Bose–Hubbard model on the kagome lattice at fixed chemical potential: moment bootstrap

Each site of the infinite kagome lattice (corner-sharing triangles) holds any number of bosons, n = b†b. A site has 4 neighbours.
H = −Σ_⟨ij⟩ (b_i†b_j + h.c.) + 15 Σ n_i(n_i − 1) − 21 Σ n_i.
Bound e, the lowest energy per site over all particle numbers.

Bounds and proved ranges are rounded outwards (lower ends down, upper ends up). Gaps come from the rounded bounds.

For a first lower bound, dropping (b_i − b_j)†(b_i − b_j) ≥ 0 from every bond leaves 15n(n − 1) − 25n on each site. For n = 0, 1, 2, … this convex function starts 0, −25, −20, 15, so e ≥ −25.

Trial states give the upper bounds −21.018 from a mean-field product with ⟨n⟩ = 1.04 and |⟨b⟩| = 0.35; −21.147 from a product of clusters of 3 sites. A pair gas starts from n = 1 everywhere, with energy −21. Exciting a bond to the normalized first-order correction to its two sites costs Δ = 30, with matrix element τ = 2. Let ψ be the square root of a distribution that excites disjoint bonds with weight y² each, y = 0.065. As ψ ≥ 0 and no off-diagonal element of H is positive, other hops can be dropped, and a bond that is excited with probability w adds at most w(Δ − 2τ/y). The monomer–dimer recursion gives w ≥ 0.004104. With 2 bonds per site that adds at most −0.258, so e ≤ −21.258.

The bootstrap works with the moments of a large periodic lattice's ground state, which stays a ground state when averaged over the space group, complex conjugation and the global phase. Let 1 be a neighbour of site 0, and average over the choices. Then
e = −21⟨n⟩ + 15⟨b†²b²⟩ − 4⟨b₀†b₁⟩.
Minimizing this under constraints that the ground state obeys gives a lower bound. For any operators O, the matrix ⟨O†O′⟩ is positive (positivity), and ⟨[H, O]⟩ = 0 (stationarity). As no O can lower the energy, the matrix G(O, O′) = ½⟨O†[H, O′] + O′†[H, O]⟩ is positive too (stability). For example,
G(b, b) = 21⟨n⟩ − 30⟨b†²b²⟩ + 4⟨b₀†b₁⟩
G(b†, b†) = −21 + 39⟨n⟩ + 30⟨b†²b²⟩ − 4⟨b₀†b₁⟩
G(n, n) = 4⟨b₀†b₁⟩
G(b², b²) = 12⟨b†²b²⟩ − 60⟨b†³b³⟩ + 8⟨b₀†²b₀b₁⟩
G(b†b², b†b²) = −9⟨b†²b²⟩ − 69⟨b†³b³⟩ − 30⟨b†⁴b⁴⟩ + 8⟨b₀†²b₀b₁⟩ + 4⟨b₀†³b₀²b₁⟩
G(b†², b†²) = −24 + 312⟨n⟩ + 348⟨b†²b²⟩ + 60⟨b†³b³⟩ − 16⟨b₀†b₁⟩ − 8⟨b₀†²b₀b₁⟩
G(b, b†b²) = −9⟨b†²b²⟩ − 30⟨b†³b³⟩ + 4⟨b₀†²b₀b₁⟩

The first rung is positivity for the operators 1, b₀², b₀³, and b, b† and n on site 0 and its 4 neighbours. Later rungs add stationarity and stability, which grow with the moments in use, and these groups of operators with their adjoints (not counting any that the first rung has):
hops (8 operators): b_i†b_j, n_j on bonds at site 0
far (44 operators): b within three steps
two-step (28 operators): b_i†b_k for two-step paths that contain site 0, other than the hops
cubics (42 operators): b_i, n_i b_i, n_i b_j, b_i†b_j² on the hops' bonds
pairs (17 operators): b_i², b_i b_j there
quartics (25 operators): b_i†²b_i², b_i†²b_i b_j, n_i n_j there
integers: ⟨O†(n₀ − m)(n₀ − m − 1)O′⟩ is positive, for m = 0…3 and O of degree 2 or less
Each dual certificate is checked in interval arithmetic. Its residual is controlled by a priori bounds ⟨b†ᵏbᵏ⟩ ≤ 1.9, 1.6, 0.61, 0.20, … for k = 1, 2, …, which follow from G(bᵏ, bᵏ) ≥ 0.

Each row keeps the earlier constraints. Where there was a choice, the first column shows the gap that each candidate would leave, and the best was taken. Gaps to −21.258 are relative to the size of the best trial state's retained hopping energy, which is 0.505.
gap if added | added | moments | largest matrix | e ≥ | gap | seconds (other candidates excluded)
– | first rung | 9 | 6 | −26.667 | 1071% | 0.03
– | stationarity and stability | 15 | 6 | −26.667 | 1071% | 0.02
hops 227%, far 1071%, two-step 404%, cubics 329%, pairs 1071%, quartics 443%, integers 741% | hops | 58 | 14 | −22.405 | 227% | 0.03
far 227%, two-step 188%, cubics 217%, pairs 225%, quartics 37%, integers 198% | quartics | 154 | 39 | −21.447 | 37% | 0.1
far 37%, two-step 29%, cubics 29%, pairs 37%, integers 34% | cubics | 368 | 39 | −21.403 | 29% | 0.7
far 21%, two-step 24%, pairs 29%, integers 26% | far | 773 | 48 | −21.363 | 21% | 3
two-step 17%, pairs 21%, integers 18% | two-step | 848 | 67 | −21.346 | 17% | 4
pairs 17%, integers 14% | integers | 861 | 67 | −21.327 | 14% | 5
– | pairs | 861 | 67 | −21.327 | 14% | 6
The last rung has 104 stationarity equations. Its gap is 157% without stability, 92%* without quartics, 23% without cubics, 20% without far, 19% without hops, 18% without stationarity, 17% without integers, 17% without two-step and still 14% without pairs. An asterisk means that the solver stalled short of the optimum, and the entry is the best that was certified with those constraints or some of them.

Some optimal moments of the first and last rungs follow. They are uncertified, and quantities at an optimum use their unrounded values. Extremizing a moment on the last rung, with the energy held below the best trial state's, proves a range for it. A dash marks a first-rung moment that isn't in e, or a range that wasn't calculated.
moment | first rung | last rung | proved range
⟨n⟩ | 1.33 | 1.04 | 0.99 to 1.12
⟨b†²b²⟩ | 0.44 | 0.10 | 0.01 to 0.25
⟨b₀†b₁⟩ | 1.33 | 0.25 | 0.13 to 0.42
⟨n₀n₁⟩ | – | 1.066 | –
⟨b†³b³⟩ | – | 0.001 | –
At the last optimum, G(b, b†b²)² ≤ G(b, b) G(b†b², b†b²) reads 0.209² ≤ 19.9 × 0.453. The bounds leave open whether the density is exactly 1. In all, −21.327 ≤ e ≤ −21.258.

With stationarity, stability, hops, quartics and cubics added, at other chemical potentials:
coefficient of Σ n | e ≥ | trial state's e | ⟨n⟩
−6 | −6.46 | −6.25 | 0.88 to 1.01
−27/2 | −13.89 | −13.75 | 0.972 to 1.017
−57/2 | −31.16 | −30.44 | 1.24 to 1.76
−36 | −44.17 | −42.99 | 1.57 to 2.05